The second electron miniband of a nonpolar GaN/AlGaN superlattice with three layers in 4.5 nm

At zero in-plane momentum, an electron's envelope u(z) has H = −(d/dz) p (d/dz) + V, with p = (38.1/m) meV nm² for a relative mass m. These model layers repeat without end:

layer | material | d (nm) | V (meV) | m
1 | Al0.5Ga0.5N | 0.5 | 850 | 0.26
2 | GaN | 3 | 0 | 0.2
3 | Al0.1Ga0.9N | 1 | 160 | 0.21

Enclose miniband 2 for all Bloch vectors, in meV.

All bounds are rounded outwards (lower ones down, upper ones up). Widths, gaps and percentages come from the printed bounds.

A free (Neumann) cut lets u jump, so it can only lower the levels. A hard (Dirichlet) one forces u = 0, and can only raise them. Neither leaves any dependence on the Bloch vector. Cutting all three interfaces leaves boxes with levels V + p(jπ/d)², from j = 0 if free and j = 1 if hard. Here p ≈ 146.54, 190.5, 181.43 and pπ²/d² ≈ 5785, 208.9, 1791. Rounded outwards, the free levels start 0, 160, 208 and the hard ones 209, 836, 1881.

Each level is certified by a count. A layer's solution with end values u and w gives ⟨H − E⟩ = a(u² + w²) − 2buw, where q = √(|E − V|/p), a = pq cot qd and b = pq/sin qd (hyperbolic if E < V). Adding these forms gives an exact Schur complement, a cyclic matrix in which neighbouring interfaces couple by −b (the last by +b if u is antiperiodic). So the levels below E number Σ ⌊qd/π⌋, over layers with E > V, plus that matrix's negative pivots (Wittrick–Williams).

By Floquet theory the bottom of miniband 2 is the second antiperiodic level. At E = 278.1, with p and q unrounded in the later columns:

layer | E − V | q | qd | a | b
1 | −571.9 | 1.9755 | 0.988 | 382.719 | 250.336
2 | 278.1 | 1.2082 | 3.625 | 438.761 | −495.469
3 | 118.1 | 0.8068 | 0.807 | 140.240 | 202.717

From the interface before layer 1, the diagonal is 522.959, 821.480, 579.001 and the corner entry 202.717. These rounded entries have pivots 523, 702, 0.075, of the same signs as the exact ones, so the count is 1 + 0 = 1 and the bottom is above 278.1.

The top of miniband 2 is the second periodic level. At E = 399.7:

layer | E − V | q | qd | a | b
1 | −450.3 | 1.7530 | 0.876 | 364.54439 | 258.66261
2 | 399.7 | 1.4485 | 4.346 | 106.03709 | −295.61244
3 | 239.7 | 1.1494 | 1.149 | 93.47056 | 228.52828

From the interface before layer 1, the diagonal is 458.01495, 470.58148, 199.50765 and the corner entry −228.52828. These rounded entries have pivots 458, 325, −0.00051, of the same signs as the exact ones, so the count is 1 + 1 = 2 and the top is below 399.7.

Bisecting on the same count gives the levels for each choice of cut:

cut at | bottom ≥ | top ≤ | excess over the last row's width | time
every interface | 160 | 836 | 456% | –
middle of layer 1 only | 277.5 | 402.7 | 3.0% | 43 ms on average
middle of layer 2 only | 113 | 450 | 177% | –
middle of layer 3 only | 272 | 460 | 55% | –
no cut | 278.12 | 399.70 | – | 24 ms

With no cut, the bottom is also at most 278.13 and the top at least 399.69, so the width lies in [121.56, 121.58]. Miniband 1 ends in [102.07, 102.08], so the gap below lies in [176.04, 176.06]. Miniband 3 starts in [582.40, 582.41], so the gap above lies in [182.70, 182.72].